Sums of squares for a spin-½ chain of period two with YXY, ZZ and Z terms

Each cell n ∈ ℤ has two spins ½, with Pauli matrices (Xₙ, Yₙ, Zₙ) and (X′ₙ, Y′ₙ, Z′ₙ), and

H = Σₙ [YₙX′ₙYₙ₊₁ − 0.5 ZₙZ′ₙ + Zₙ].

Bound the ground-state energy per cell, e, by writing H as a constant plus squares.

Bounds are rounded outwards (lower ones down, upper ones up), but values after ≈ are rounded to the nearest. Gaps come from the printed numbers.

Term by term, e ≥ −2.5. Anticommuting terms do better: (Y₁X′₁Y₂ + Z₁)² = 2, which leaves −0.5Z₁Z′₁, so e ≥ −√2 − 0.5 ≥ −1.915.

A square A†A has a nonnegative mean, and a Pauli string's lies in [−1, 1]. Write ≃ for equality once summed over translates.
A = 10 + 9Z′₁ + 5Y₁X′₁Y₂ has A†A = 206 + 180Z′₁ + 100Y₁X′₁Y₂.
B = 10 + 6Z₂ − 3Z₂Z′₂ + 5Y₁X′₁Y₂ has B†B = 170 + 120Z₂ − 36Z′₂ − 60Z₂Z′₂ + 100Y₁X′₁Y₂ ≃ 170 + 120Z₁ − 36Z′₁ − 60Z₁Z′₁ + 100Y₁X′₁Y₂.
The summand of H is then ≃ (1/600) A†A + (1/120) B†B − 44/25, so e ≥ −44/25 ≈ −1.7600.

A better choice:
C = 8 + 3Z′₂ + 4iX₁X′₁Y₂ + 11Y₁X′₁Y₂ − 6iY₁Y′₁Y₂ has C†C = 246 + 88Z₁ + 132Z′₁ + 48Z′₂ + 48Z₁Z′₁ + 176Y₁X′₁Y₂ + 66Y₁X′₁Y₂Z′₂ ≃ 246 + 88Z₁ + 180Z′₁ + 48Z₁Z′₁ + 176Y₁X′₁Y₂ + 66Y₁X′₁Y₂Z′₂.
D = 9 + 8Z₂ − 6Z′₂ − 6Z₂Z′₂ − 2iY₁X′₁X₂ + 4Y₁X′₁Y₂ has D†D = 237 + 200Z₂ − 204Z′₂ − 204Z₂Z′₂ + 104Y₁X′₁Y₂ − 72Y₁X′₁Y₂Z′₂ ≃ 237 + 200Z₁ − 204Z′₁ − 204Z₁Z′₁ + 104Y₁X′₁Y₂ − 72Y₁X′₁Y₂Z′₂.
The summand of H is then ≃ 0.00372 C†C + 0.00333 D†D − 1.70433 + 0.00664 Z₁ + 0.00972 Z′₁ + 0.00076 Z₁Z′₁ − 0.00104 Y₁X′₁Y₂ − 0.00576 Y₁X′₁Y₂Z′₂, so e ≥ −1.72825, after subtracting the sizes of the leftover strings.

Matrix-product states of bond dimension χ give e ≤ −1.702253 (χ = 2) and −1.702288 (χ = 4 to 32). From its unrounded means, the best has ⟨C†C⟩ = 3.5 and ⟨D†D⟩ = 1.31. With their weights these contribute 0.0130 + 0.0044 = 0.0174 to its excess of about 0.0260 over −1.72825, and the leftover strings the rest. The best product state found has −1.500000, which puts the correlation energy at about 0.202288. Gaps to −1.702288 below are fractions of that.

A semidefinite program finds the best squares built from all strings, of limited length, in a window of sites (ordered 1, 1′, 2, …), with leftover terms of H bounded by their size:

most factors | most sites spanned | window | strings | e ≥ | gap | time
1 | 1 | 4 | 13 | −2.5 | 394% | 0.02 s
1 | 1 | 12 | 37 | −2.5 | 394% | 0.02 s
2 | 2 | 4 | 40 | −1.717 | 7.3% | 0.03 s
2 | 2 | 10 | 112 | −1.7056 | 1.6% | 0.05 s
2 | 3 | 6 | 100 | −1.7045 | 1.1% | 0.06 s
3 | 3 | 4 | 112 | −1.717 | 7.3% | 0.05 s
3 | 3 | 6 | 208 | −1.7034 | 0.55% | 0.1 s
2 | 3 | 10 | 184 | −1.7045 | 1.1% | 0.08 s
3 | 3 | 8 | 304 | −1.70239 | 0.050% | 0.2 s
3 | 3 | 12 | 496 | −1.702298 | 0.0049% | 0.6 s
3 | 4 | 6 | 397 | −1.7034 | 0.55% | 0.3 s
4 | 4 | 6 | 640 | −1.7034 | 0.55% | 0.9 s
4 | 4 | 8 | 1024 | −1.70239 | 0.050% | 2 s

So −1.702298 ≤ e ≤ −1.702288. The lower bound comes from the row (3, 3, 12), by a separate certificate that is not printed. The row (3, 3, 12) falls from −1.702298 to −1.702338 when the squares may not use YₙY′ₙYₙ₊₁ anywhere. Dropping Z′ₙ, Z′ₙZₙ₊₁Z′ₙ₊₁, YₙX′ₙYₙ₊₁, Zₙ, Z′ₙZₙ₊₁, XₙX′ₙYₙ₊₁ or ZₙZ′ₙ alone costs at most 0.000008. Other strings, which it uses no more than these, were not tested.

uncertified mean | best row's optimum | trial state
YₙX′ₙYₙ₊₁ | −0.408 | −0.408
ZₙZ′ₙ | 0.910 | 0.910
Zₙ | −0.839 | −0.839
Z′ₙ | −0.910 | −0.910
YₙX′ₙYₙ₊₁Z′ₙ₊₁ | 0.353 | 0.353